Quenched free energy of a disordered monomer–dimer gas on a ladder

Dimers cover bonds of an infinite two-leg ladder without sharing sites. A step adds a rung, with weight u for a dimer on it, and x for each dimer from it to the next rung. Steps are independently of type A with (x, u) = (3, 1), B with (x, u) = (4, 3) or C with (x, u) = (1, 6), equally likely. Bound γ = lim ⟨ln Z⟩/N = −βf per step.

Bounds are rounded outwards (lower ones down, upper ones up), as are the least and greatest ratios below. Gaps come from the printed numbers.

The state is the number of dimers that reach forward, 0, 1 or 2. From the old state (row) to the new (column), the transfer matrices are A = [2 6 9; 1 3 0; 1 0 0], B = [4 8 16; 1 4 0; 1 0 0] and C = [7 2 1; 1 1 0; 1 0 0].

By Jensen, averaging Z itself bounds γ from above: (1/3)A + (1/3)B + (1/3)C = [13 16 26; 3 8 0; 3 0 0]/3 has the characteristic polynomial 9λ³ − 63λ² − 22λ + 208 and top eigenvalue 6.8658, so γ ≤ 1.9266. Multiplying each type's matrix by some c > 0 only adds ⟨ln c⟩ to γ, but can improve this annealed bound (Morita). Annealing shifts the types' frequencies to 0.267, 0.391 and 0.342, and c = (9, 6, 7) counters that. It gives [91 116 184; 22 58 0; 22 0 0]/3, with eigenvalue 49.0467, and subtracting (1/3) ln 9 + (1/3) ln 6 + (1/3) ln 7 leaves γ ≤ 1.9145. Such weights on runs of 2 and 3 steps give 1.913278 and 1.913215. From below, ln Z is convex in the entries' logarithms, so each entry may be replaced by its geometric mean: [3.826 4.579 5.241; 1 2.289 0; 1 0 0] has eigenvalue 5.9551, and γ ≥ 1.7842.

End the product of matrices with the column e = (4, 1, 1), which doesn't change γ. A step M after the k steps W multiplies Z by a weighted mean of the ratios of WMe's components to We's, whatever came earlier. So the mean logarithms of the least and greatest ratio bound γ.
k = 0: Ae = (23, 7, 4): 4 to 7; Be = (40, 8, 4): 4 to 10; Ce = (31, 5, 4): 4 to 31/4. So ln 4 ≤ γ ≤ (1/3) ln 7 + (1/3) ln 10 + (1/3) ln(31/4), or 1.386 ≤ γ ≤ 2.099.
k = 1: AAe = (124, 44, 23): 124/23 to 44/7; ABe = (164, 64, 40): 164/23 to 10; ACe = (128, 46, 31): 128/23 to 31/4; BAe = (212, 51, 23): 53/10 to 51/8; BBe = (288, 72, 40): 36/5 to 10; BCe = (228, 51, 31): 57/10 to 31/4; CAe = (179, 30, 23): 23/4 to 6; CBe = (300, 48, 40): 48/5 to 10; CCe = (231, 36, 31): 36/5 to 31/4. So 1.859 ≤ γ ≤ 2.060.
k = 2: AAAe = (719, 256, 124): 124/23 to 64/11; AABe = (1072, 356, 164): 164/23 to 268/31; AACe = (811, 266, 128): 128/23 to 811/124; ABAe = (937, 365, 212): 53/10 to 937/164; ABBe = (1368, 504, 288): 36/5 to 342/41; ABCe = (1041, 381, 228): 57/10 to 6.348; ACAe = (745, 269, 179): 179/31 to 269/46; ACBe = (1248, 444, 300): 222/23 to 39/4; ACCe = (957, 339, 231): 339/46 to 957/128; BAAe = (1216, 300, 124): 124/23 to 100/17; BABe = (1808, 420, 164): 164/23 to 452/53; BACe = (1376, 312, 128): 128/23 to 344/53; BBAe = (1624, 416, 212): 53/10 to 52/9; BBBe = (2368, 576, 288): 36/5 to 74/9; BBCe = (1816, 432, 228): 57/10 to 227/36; BCAe = (1324, 299, 179): 179/31 to 299/51; BCBe = (2224, 492, 300): 164/17 to 556/57; BCCe = (1708, 375, 231): 125/17 to 427/57; CAAe = (979, 168, 124): 124/23 to 28/5; CABe = (1316, 228, 164): 164/23 to 38/5; CACe = (1019, 174, 128): 128/23 to 29/5; CBAe = (1609, 263, 212): 53/10 to 263/48; CBBe = (2200, 360, 288): 36/5 to 15/2; CBCe = (1729, 279, 228): 57/10 to 93/16; CCAe = (1336, 209, 179): 179/31 to 209/36; CCBe = (2236, 348, 300): 29/3 to 9.680; CCCe = (1720, 267, 231): 89/12 to 231/31. The unrounded ratios give 1.863 ≤ γ ≤ 1.931.

Gaps are relative to the plain annealed bound's excess over the last row's midpoint, 0.0134.
k | sequences | γ ≥ | γ ≤ | gap | time
2 | 27 | 1.863 | 1.931 | 507% | <0.01 s
3 | 81 | 1.908 | 1.926 | 134% | <0.01 s
4 | 243 | 1.9091 | 1.9148 | 43% | <0.01 s
5 | 729 | 1.9127 | 1.9143 | 12% | <0.01 s
6 | 2,187 | 1.91288 | 1.91333 | 3.4% | 0.01 s
7 | 6,561 | 1.91316 | 1.91329 | 0.97% | 0.03 s
8 | 19,683 | 1.913176 | 1.913212 | 0.27% | 0.1 s
10 | 177,147 | 1.9131993 | 1.9132022 | 0.022% | 0.9 s

The periodic chain ABC = [233 86 23; 85 34 7; 52 16 4] grows at 1.8656 per step, below γ. Long pure stretches, with eigenvalues 5.7486, 8 and 7.4447, give 1.9453, above γ.